Completing the square for H₆⁵⁺ as a centred square pyramid

Nucleus 1 (charge 1) is at (0,0,0); nuclei 2–5 (charge 1) are at height z = 0, 2 from the z axis, at azimuths 0°, 90°, 180° and 270°; nucleus 6 (charge 1) is at (0,0,1.2). They are held fixed. An electron in ℝ³, at distances r₁, …, r₆ from them, has H = −½Δ − 1/r₁ − … − 1/r₆ in atomic units. We bound its ground energy E from below by an inequality that holds point by point.

Bounds are rounded outwards (lower ones down, upper ones up). Gaps, and the percentages of them closed, come from the printed numbers.

For any real vector field F, ‖∇ψ + Fψ‖² ≥ 0 shows that E is at least the infimum of W = V + ½div F − ½|F|², V being H's potential. With unit vectors uᵢ pointing away from the nuclei, div uᵢ = 2/rᵢ. So F = u₁ + u₂ + u₃ + u₄ + u₅ + u₆ cancels V exactly, but reaches |F| = 6 far away and proves only E ≥ −18.

The point group C₄v makes the sites within {2–5} equivalent. The distances are
site | to 1 | to 2 | to 3 | to 4 | to 5 | to 6
1 | 0 | 2 | 2 | 2 | 2 | 1.2
2 | 2 | 0 | 2.83 | 4 | 2.83 | 2.33
6 | 1.2 | 2.33 | 2.33 | 2.33 | 2.33 | 0

Keep those cusps but let F = Σ fᵢuᵢ weaken with tᵢ = rᵢ/(rᵢ + 2). Then V + ½div F = Σ [(fᵢ − Zᵢ)/rᵢ + ½uᵢ·∇fᵢ], Zᵢ being the charges. Tuning the coefficients, and then searching among round ones nearby, gives
f₁ = 1 − 0.5t₁ + t₁² + 1.7t₁(t₂+t₃+t₄+t₅) + 2t₁t₆,
f₂ = 1 − 2.8t₂ − 3.5t₂² + 0.8t₂t₁ + t₂(t₃+t₅) − 0.1t₂t₄ + 0.5t₂t₆,
f₆ = 1 − 1.3t₆ − 2.9t₆² + 3t₆t₁ + 0.2t₆(t₂+t₃+t₄+t₅),
and the others by symmetry. Far away every t is 1, so Σ fᵢ = 10.3 + 4×(−2.1) + 0.6 = 2.5 and W = −3.125. At some nearer points, in floating point, with W from the two rounded columns before it:
point | all tᵢ | all fᵢ | V + ½div F | ½F² | W
centroid | 0.09 0.50 0.50 0.50 0.50 0.33 | 1.33 −0.69 −0.69 −0.69 −0.69 0.47 | −3.188 | 0.175 | −3.363
midway 1–6 | 0.23 0.51 0.51 0.51 0.51 0.23 | 1.85 −0.69 −0.69 −0.69 −0.69 0.80 | −3.133 | 0.031 | −3.164
midway 1–2 | 0.33 0.33 0.53 0.60 0.53 0.44 | 2.36 0.17 −0.73 −1.04 −0.73 0.49 | −2.730 | 0.400 | −3.130
midway 2–6 | 0.37 0.37 0.54 0.60 0.54 0.37 | 2.50 0.04 −0.76 −1.06 −0.76 0.69 | −2.671 | 0.569 | −3.240
midway 2–3 | 0.41 0.41 0.41 0.61 0.61 0.48 | 2.81 −0.12 −0.12 −1.07 −1.07 0.50 | −2.459 | 0.855 | −3.314
At a nucleus W stays finite, but can depend on the direction of approach: −3.41 ± 0.03 at 1, −2.89 ± 0.40 at 2 and −3.04 ± 0.33 at 6. The lowest value that a search finds is −3.434, at nucleus 1. Points prove nothing between them, so interval arithmetic covers space, up to symmetry, with about 90000 boxes, and proves W ≥ −3.44 in all of them and beyond. Hence E ≥ −3.44.

W is concave in the coefficients, so tuning them is a convex problem. The proved floors below come from unrounded coefficients, tuned with a penalty on their size and a margin far away to spare boxes; the last column is the optimum without those, on sample points and uncertified. If ten million boxes give no proof, the penalty is raised, and the table counts only the last try. Gaps are measured from the top of −3.2946 ≤ E ≤ −3.2923, which 16 Sturmian shells give in 4.8 s.
terms in fᵢ | coefficients | E ≥ | gap/(−E) | boxes | time | optimum
tᵢ | 3 | −4.68 | 42% | 2000 | 0.8 s | −4.65
up to tᵢ² | 6 | −4.33 | 32% | 30000 | 0.8 s | −4.31
up to tᵢ⁴ | 12 | −3.66 | 11% | 70000 | 1.0 s | −3.62
up to tᵢ², tᵢtⱼ | 14 | −3.37 | 2.4% | 2000000 | 17 s | −3.365
up to tᵢ³, tᵢtⱼ | 17 | −3.369 | 2.3% | 3000000 | 25 s | −3.363
up to tᵢ⁴, tᵢtⱼ, tᵢ²tⱼ, tᵢtⱼ² | 36 | −3.342 | 1.5% | 900000 | 11 s | −3.301

From the optimum −4.31, two more powers of tᵢ close 68% of the gap, and the products tᵢtⱼ instead close 93%. Leaving out one product and its symmetric partners lowers the optimum −3.365 to −3.430 for t₁t₆ (1.2 apart) and −3.396 for t₁t₂ (2 apart), but widens the fourth row's optimal gap by under a fifth for t₂t₃ (2.83 apart), t₂t₄ (4 apart) or t₂t₆ (2.33 apart).